Local energies for two electrons on a graph of eight sites and 14 bonds

The bonds ⟨ij⟩ are 1–2, 1–3, 1–4, 2–5, 2–6, 3–5, 3–7, 4–6, 4–7, 4–8, 5–8, 6–7, 6–8, 7–8. An up and a down electron hop with amplitude −t, and have energy U on the same site and V on bonded sites. Enclose the lowest eigenvalue E₀ for
  (a) t = 1 on 1–4, 2–6, 3–7, 5–8 and 2 elsewhere; U = 3; V = 1
  (b) t = 1; U = −2; V = 0
  (c) t = 1; U = −4; V = −1

Bounds are rounded outwards (lower ones down, upper ones up). Percentages come from the rounded numbers as printed.

(a) Let ψ depend on the particles' sites, in the order named. No off-diagonal element is positive, so by Perron–Frobenius some ground state is nonnegative and has every symmetry. Up to the site permutations (1 2 5 3)(4 6 8 7) and (1 5)(4 8), and exchanging the electrons, the amplitudes (with their weights) are ψ₁ on [1,1] (4), ψ₂ on [1,2] (8), ψ₃ on [1,4] (8), ψ₄ on [1,5] (4), ψ₅ on [1,6] (16), ψ₆ on [1,8] (8), ψ₇ on [4,4] (4), ψ₈ on [4,6] (8), ψ₉ on [4,8] (4). The weight w counts the configurations that share an amplitude. H is symmetric for the squared norm Σ wψ², and ⟨H⟩ = Σ wψ(Hψ)/Σ wψ². On the amplitudes, H acts as
  (Hψ)₁ = 3ψ₁ − 8ψ₂ − 2ψ₃
  (Hψ)₂ = −4ψ₁ + ψ₂ − 4ψ₄ − 2ψ₅
  (Hψ)₃ = −ψ₁ + ψ₃ − 8ψ₅ − 2ψ₆ − ψ₇
  (Hψ)₄ = −8ψ₂ − 2ψ₆
  (Hψ)₅ = −ψ₂ − 4ψ₃ − 2ψ₅ − 4ψ₆ − ψ₈
  (Hψ)₆ = −2ψ₃ − ψ₄ − 8ψ₅ − ψ₉
  (Hψ)₇ = −2ψ₃ + 3ψ₇ − 8ψ₈ − 4ψ₉
  (Hψ)₈ = −2ψ₅ − 4ψ₇ − 3ψ₈ − 4ψ₉
  (Hψ)₉ = −2ψ₆ − 4ψ₇ − 8ψ₈ + ψ₉
The row sums are −7, −9, −11, −10, −12, −12, −11, −13, −13, so E₀ ≥ −13 (Gershgorin).

For any positive ψ, the lowest level is a weighted average of the entry-by-entry ratios Hψ/ψ, as the overlap of ψ with that nonnegative ground state shows. So the least ratio is a lower bound (Barta), while ⟨H⟩ is an upper bound. ψ = (1, 1, 2, 1, 2, 2, 3, 3, 3) gives Hψ = (−9, −11, −22, −12, −24, −24, −31, −37, −37), with ratios of about −9, −11, −11, −12, −12, −12, −10.33, −12.33, −12.33. The least gives E₀ ≥ −37/3 ≥ −12.3334, and ⟨H⟩ = (−36 − 88 − 352 − 48 − 768 − 384 − 372 − 888 − 444)/(4 + 8 + 32 + 4 + 64 + 32 + 36 + 72 + 36) = −845/72 ≤ −11.7361.

ψ = (5, 6, 11, 7, 12, 12, 16, 18, 18) gives Hψ = (−55, −66, −130, −72, −140, −143, −190, −214, −214), with ratios of about −11, −11, −11.82, −10.29, −11.67, −11.92, −11.875, −11.89, −11.89. The least gives E₀ ≥ −143/12 ≥ −11.9167, and ⟨H⟩ = (−1100 − 3168 − 11440 − 2016 − 26880 − 13728 − 12160 − 30816 − 15408)/(100 + 288 + 968 + 196 + 2304 + 1152 + 1024 + 2592 + 1296) ≤ −11.7657.

Hence −11.9167 ≤ E₀ ≤ −11.7657, a gap of 1.3% of the trial energy's depth below the best unsymmetrized configuration (at 0). Numerically (uncertified) E₀ ≈ −11.7832, so the lower bound has 88% of the slack.

(b) Now
  (Hψ)₁ = −2ψ₁ − 4ψ₂ − 2ψ₃
  (Hψ)₂ = −2ψ₁ − 2ψ₄ − 2ψ₅
  (Hψ)₃ = −ψ₁ − 4ψ₅ − ψ₆ − ψ₇
  (Hψ)₄ = −4ψ₂ − 2ψ₆
  (Hψ)₅ = −ψ₂ − 2ψ₃ − ψ₅ − 2ψ₆ − ψ₈
  (Hψ)₆ = −ψ₃ − ψ₄ − 4ψ₅ − ψ₉
  (Hψ)₇ = −2ψ₃ − 2ψ₇ − 4ψ₈ − 2ψ₉
  (Hψ)₈ = −2ψ₅ − 2ψ₇ − 2ψ₈ − 2ψ₉
  (Hψ)₉ = −2ψ₆ − 2ψ₇ − 4ψ₈
The row sums are −8, −6, −7, −6, −7, −7, −10, −8, −8, so E₀ ≥ −10.

ψ = (2, 2, 2, 2, 2, 2, 4, 3, 3) gives Hψ = (−16, −12, −16, −12, −15, −15, −30, −24, −24), with ratios −8, −6, −8, −6, −7.5, −7.5, −7.5, −8, −8. The least gives E₀ ≥ −8, and ⟨H⟩ = (−128 − 192 − 256 − 96 − 480 − 240 − 480 − 576 − 288)/(16 + 32 + 32 + 16 + 64 + 32 + 64 + 72 + 36) = −684/91 ≤ −7.5164.

ψ = (8, 6, 9, 6, 8, 8, 18, 14, 14) gives Hψ = (−58, −44, −66, −40, −62, −61, −138, −108, −108), with ratios of about −7.25, −7.33, −7.33, −6.67, −7.75, −7.625, −7.67, −7.71, −7.71. The least gives E₀ ≥ −31/4 = −7.75, and ⟨H⟩ = (−1856 − 2112 − 4752 − 960 − 7936 − 3904 − 9936 − 12096 − 6048)/(256 + 288 + 648 + 144 + 1024 + 512 + 1296 + 1568 + 784) = −1240/163 ≤ −7.6073.

Hence −7.75 ≤ E₀ ≤ −7.6073, a gap of 2.5% of the trial energy's depth below the best unsymmetrized configuration (at −2). Numerically E₀ ≈ −7.6198, so the lower bound has 91% of the slack.

(c) Now
  (Hψ)₁ = −4ψ₁ − 4ψ₂ − 2ψ₃
  (Hψ)₂ = −2ψ₁ − ψ₂ − 2ψ₄ − 2ψ₅
  (Hψ)₃ = −ψ₁ − ψ₃ − 4ψ₅ − ψ₆ − ψ₇
  (Hψ)₄ = −4ψ₂ − 2ψ₆
  (Hψ)₅ = −ψ₂ − 2ψ₃ − ψ₅ − 2ψ₆ − ψ₈
  (Hψ)₆ = −ψ₃ − ψ₄ − 4ψ₅ − ψ₉
  (Hψ)₇ = −2ψ₃ − 4ψ₇ − 4ψ₈ − 2ψ₉
  (Hψ)₈ = −2ψ₅ − 2ψ₇ − 3ψ₈ − 2ψ₉
  (Hψ)₉ = −2ψ₆ − 2ψ₇ − 4ψ₈ − ψ₉
The row sums are −10, −7, −8, −6, −7, −7, −12, −9, −9, so E₀ ≥ −12.

ψ = (3, 2, 3, 2, 2, 2, 6, 4, 4) gives Hψ = (−26, −16, −22, −12, −18, −17, −54, −36, −36), with ratios of about −8.67, −8, −7.33, −6, −9, −8.5, −9, −9, −9. The least gives E₀ ≥ −9, and ⟨H⟩ = (−312 − 256 − 528 − 96 − 576 − 272 − 1296 − 1152 − 576)/(36 + 32 + 72 + 16 + 64 + 32 + 144 + 128 + 64) = −422/49 ≤ −8.6122.

ψ = (6, 4, 6, 3, 5, 5, 16, 11, 11) gives Hψ = (−52, −32, −53, −26, −42, −40, −142, −97, −97), with ratios of about −8.67, −8, −8.83, −8.67, −8.4, −8, −8.875, −8.82, −8.82. The least gives E₀ ≥ −71/8 = −8.875, and ⟨H⟩ = (−1248 − 1024 − 2544 − 312 − 3360 − 1600 − 9088 − 8536 − 4268)/(144 + 128 + 288 + 36 + 400 + 200 + 1024 + 968 + 484) = −2665/306 ≤ −8.7091.

Hence −8.875 ≤ E₀ ≤ −8.7091, a gap of 3.5% of the trial energy's depth below the best unsymmetrized configuration (at −4). Numerically E₀ ≈ −8.7286, so the lower bound has 88% of the slack.